Bounds on ground-state correlations in the t–J model on the checkerboard lattice at n = 5/8

Spin-½ electrons move on an infinite two-dimensional lattice with sites A and B in each cell, and the operators c are projected so that no site is doubly occupied. Each cell's bonds, with the far end's cell offset in brackets, are of two types:
  α (sides): A–B, A–B(1,0), B–A(0,1), A–B(1,−1), with t = 1, J = 1
  β (diagonals): A–A(1,0), B–B(0,1), with t = 0.25, J = 0.06
Each site has six bonds.

  H = Σ_bonds [−t T_ij + J(S_i·S_j − (1/4) n_i n_j)],

with T_ij = Σ_σ (c†_iσ c_jσ + h.c.), n_i = n_i↑ + n_i↓ and S_i the spin at i. There are n = 5/8 electrons per site, or 5/4 per cell, and e is the ground-state energy per site. What can be proved about ⟨n(A00) n(A10)⟩ and ⟨T(A00,A10)⟩ and about other local means, in any ground state averaged over the translations and point symmetries of H? Sites are named by position, so B10 is site B of cell (1,0).

Bounds and proved ranges are rounded outwards (lower ends down, upper ends up), and a tiny safety margin can shift even round values. Percentages and ratios come from the printed numbers.

Averaging also over spin rotations changes none of the means bounded here. The state's expectation values (moments) have the given density, and obey four more kinds of constraint. Minimizing and maximizing a mean over all symmetric moments that do so is a semidefinite program, whose dual certifies the range.

Positivity: ⟨O†O⟩ ≥ 0 for every O on one bond, and for all linear combinations of the following. Operators are taken from windows: those of radius 0 to 3, counted in bonds, around the site A00 hold 1, 7, 23 and 47 sites. The largest supplies c_i. That of radius 1 supplies S_i; n_i; c†_i c_j; c_i c_j; ñ_i c_j; S_i c_j. Here a pair i, j is a bond; ñ_i = n_i − 2/3. Adjoints and all spin components are included. Positivity is also imposed for all O on the sites A01 B01 B10 A11 B11. These involve 834 moments and give e ≥ −1.390.

Energy: a ground state lies below every trial state. Uncorrelated sites, filled at random, have energy −103/512. A Fermi sea with one fixed spin direction on each site in a tripled cell (a net spin of 0.15 per site, densities that differ by up to 0.64 on equivalent sites) gives e ≤ −0.836. Separate strips holding 5/6 of the bonds, in matrix-product states of bond dimension 120, give e ≤ −1.144. So the moments' energy is held below −1.144.

Stationarity: ⟨[H, O]⟩ = 0 for every number-conserving O. A search among O of low degree gave three independent equations with no new moments.

Stability: the state is a ground state of H − μN for some chemical potential μ, so ⟨O†[H − μN, O]⟩ ≥ 0. This is imposed for linear combinations of one-site operators from the window of radius 1. Since μ is unknown, they have to conserve N. For Hermitian O it is the sum rule ⟨[O, [H, O]]⟩ ≥ 0:
  O = n(A00) gives 4⟨T(A00,B00)⟩ + 0.5⟨T(A00,A10)⟩ ≥ 0;
  O = Sᶻ(A00) gives ⟨T(A00,B00)⟩ − (8/3)⟨S(A00)·S(B00)⟩ + 0.125⟨T(A00,A10)⟩ − 0.08⟨S(A00)·S(A10)⟩ ≥ 0.

The table has the proved ranges as constraints are added, and then as some are weakened again.
constraints | ⟨n(A00) n(A10)⟩ | ⟨T(A00,A10)⟩ | seconds
single bonds and energy | 0.249 to 0.626 | −0.751 to 0.751 | <0.1
positivity and energy | 0.257 to 0.539 | −0.205 to 0.606 | 5
+ stationarity | 0.265 to 0.522 | −0.204 to 0.604 | 5
+ stability | 0.265 to 0.522 | −0.204 to 0.604 | 5
all four, with the mean-field ceiling −0.836 | 0.249 to 0.611 | −0.481 to 0.661 | 4
no energy ceiling | 0.249 to 0.626 | −0.634 to 0.670 | 4
no energy ceiling and no stability | 0.249 to 0.626 | −0.670 to 0.670 | 4
For ⟨n(A00) n(A10)⟩, stationarity narrows the range by 8.9%. With no ceiling it is 1.5 times as wide. For ⟨T(A00,A10)⟩, stationarity narrows the range hardly at all. With no ceiling it is 1.6 times as wide.

With all constraints, the proved ranges are these, beside uncertified values.
mean | bonds apart | proved range | best trial state | mean field
⟨T(A00,A10)⟩ | 1 | −0.204 to 0.604 | 0.236 | 0.090
⟨T(A00,B00)⟩ | 1 | 0.217 to 0.485 | 0.349 | 0.275
⟨T(B00,B10)⟩ | 2 | −0.397 to 0.563 | 0.073 | −0.031
⟨T(A00,A20)⟩ | 2 | −0.609 to 0.536 | −0.036 | −0.030
⟨T(B00,A10)⟩ | 2 | −0.295 to 0.181 | −0.041 | −0.063
⟨S(A00)·S(B00)⟩ | 1 | −0.197 to 0.011 | −0.099 | −0.034
⟨S(A00)·S(A10)⟩ | 1 | −0.241 to 0.123 | −0.025 | 0.034
⟨S(A00)·S(A20)⟩ | 2 | −0.429 to 0.250 | −0.001 | 0.035
⟨S(B00)·S(B11)⟩ | 2 | −0.356 to 0.139 | −0.001 | 0.030
⟨S(B00)·S(A10)⟩ | 2 | −0.303 to 0.129 | 0.002 | −0.010
⟨n(A00) n(A10)⟩ | 1 | 0.265 to 0.522 | 0.376 | 0.376
⟨n(A00) n(B00)⟩ | 1 | 0.285 to 0.507 | 0.366 | 0.382
⟨n(A00) n(A20)⟩ | 2 | 0.192 to 0.588 | 0.387 | 0.381
⟨n(B00) n(B10)⟩ | 2 | 0.249 to 0.568 | 0.386 | 0.430
⟨n(B00) n(A10)⟩ | 2 | 0.255 to 0.548 | 0.386 | 0.375

The sign of the spin correlation is left open for ⟨S(A00)·S(B00)⟩, ⟨S(A00)·S(A10)⟩, ⟨S(A00)·S(A20)⟩, ⟨S(B00)·S(B11)⟩ and ⟨S(B00)·S(A10)⟩. The ranges exclude none of the mean-field values. The energy itself is known to 26% of the 0.943 gained over the uncorrelated sites: −1.390 ≤ e ≤ −1.144.